3 to 20 fermions held together by a Yukawa potential

N identical fermions move in the three-dimensional continuum at zero total momentum, with H = Σpᵢ²/2m + Σv(rᵢⱼ) over all pairs and v(r) = −exp(−0.05r)/r. Units are ħ = m = 1. All have the same spin. Bound the bottom E of the spectrum for N = 3, 6, 7 and 20.

Bounds are rounded outwards (lower ones down, upper ones up), with each boson energy in the summary rounded up. Gaps come from the printed numbers.

Pairs. At zero total momentum H is the sum over pairs of ap² + v with a = 2/N (Hall–Post), so an even pair is above that operator's lowest even level, and an odd pair above its lowest odd one (0 if there is none). Here every pair is odd.
Stars. H is also half the sum, over each choice of a central particle, of the others moving independently around it in ap² + v with a = 1/(N − 1) (Lévy-Leblond). They must fill its levels by Pauli's rule. Let Fₙ be the sum of the lowest n states; labels such as 1p count the levels within a partial wave. A spin state with n particles then contributes [(N − n)Fₙ + nFₙ₋₁]/2.
Upper bounds come from determinants of oscillator orbitals, the lowest being exp(−r²/2s), filled in the order x, y, z, xx, xy, xz, yy, …. With Q quanta, their internal kinetic energy is (Q + (3/2)(N − 1))/2s, and their potential energy is a sum of Talmi integrals Iₖ, the means of v in the densities r²ᵏ exp(−r²/2s). As v is concave in r², any tangent α + λr² lies above it, and that solvable problem bounds E from the same side (envelope theory).

N = 3. At a = 2/3 the even and odd levels are at least −0.3274 and −0.0513. So E ≥ 3 × (−0.0513) ≥ −0.1539. At a = 1/2 the lowest states are at or above −0.4519 (1s) and −0.0818 (2s), so E ≥ 1.5 F₂ = 1.5 × (−0.5337) ≥ −0.8006. The determinant has Q = 2 and ⟨H⟩ = 2.5/s + 3I₁. At s = 10.7, I₀, I₁, … ≈ −0.199831, −0.120306, so ⟨H⟩ ≈ 0.23364 − 0.36092 and E ≤ −0.1272. The tangent at r = 9.03 has α ≈ −0.12168 and λ ≈ 0.00062754, so E ≤ 3α + 5√(6λ) ≤ −0.0582.

N = 6. At a = 1/3 the even and odd levels are at least −0.7013 and −0.1415. So E ≥ 15 × (−0.1415) ≥ −2.13. At a = 1/5 the lowest states are at or above −1.2008 (1s), −0.2654 (2s) and −0.2650 (1p ×3), so E ≥ 3 F₅ = 3 × (−2.2612) ≥ −6.79. The determinant has Q = 7 and ⟨H⟩ = 7.25/s + (29/2)I₁ − 5I₂ + (11/2)I₃. At s = 3.78, I₀, I₁, … ≈ −0.3640, −0.2284, −0.1746, −0.1440, so ⟨H⟩ ≈ 1.92 − 3.23 and E ≤ −1.31. The tangent at r = 5.81 has α ≈ −0.2118 and λ ≈ 0.002461, so E ≤ 15α + 14.5√(12λ) ≤ −0.68.

N = 7. At a = 2/7 the even and odd levels are at least −0.8261 and −0.1722. So E ≥ 21 × (−0.1722) ≥ −3.62. At a = 1/6 the lowest states are at or above −1.4507 (1s), −0.3275 (2s), −0.3271 (1p ×3) and −0.1219 (3s), so E ≥ 3.5 F₆ = 3.5 × (−2.8814) ≥ −10.09. The determinant has Q = 9 and ⟨H⟩ = 9/s + (157/8)I₁ − (31/4)I₂ + (73/8)I₃. At s = 3.05, I₀, I₁, … ≈ −0.4102, −0.2589, −0.1988, −0.1647, so ⟨H⟩ ≈ 2.95 − 5.04 and E ≤ −2.09. The tangent at r = 5.3 has α ≈ −0.2363 and λ ≈ 0.003259, so E ≤ 21α + 18√(14λ) ≤ −1.11.

N = 20. At a = 1/10 the even and odd levels are at least −2.451 and −0.577. So E ≥ 190 × (−0.577) ≥ −109.7. At a = 1/19 the lowest states are at or above −4.701 (1s), −1.139 (2s, 1p ×3), −0.480 (3s, 2p ×3, 1d ×5) and −0.250 (4s, 3p ×3, 2d ×5), so E ≥ 10 F₁₉ = 10 × (−14.827) ≥ −148.3. The determinant has Q = 45 and ⟨H⟩ = 36.75/s + (5145/32)I₁ − (1455/8)I₂ + (4795/16)I₃ − (1575/8)I₄ + (3465/32)I₅. At s = 0.746, I₀, I₁, … ≈ −0.8755, −0.5681, −0.4453, −0.3753, −0.3287, −0.2949, so ⟨H⟩ ≈ 49.3 − 90.0 and E ≤ −40.7. The tangent at r = 3.03 has α ≈ −0.4469 and λ ≈ 0.01779, so E ≤ 190α + 73.5√(40λ) ≤ −22.9.

Summary. The first bound puts every pair in the even level. The gap is between the best lower bound and the upper one, relative to the size of the lower bound.
N | no Pauli rule | parity | stars | upper bound | gap
3 | −0.9822 | −0.1539 | −0.8006 | −0.1272 | 17% (parity)
6 | −10.52 | −2.13 | −6.79 | −1.31 | 38% (parity)
7 | −17.35 | −3.62 | −10.09 | −2.09 | 42% (parity)
20 | −465.7 | −109.7 | −148.3 | −40.7 | 63% (parity)
Subtracting the energy of a Gaussian state of as many bosons proves that antisymmetry costs at least −0.1539 + 0.8121 = 0.6582 for N = 3, −2.13 + 8.81 = 6.68 for N = 6, −3.62 + 14.56 = 10.94 for N = 7 and −109.7 + 393.7 = 284.0 for N = 20.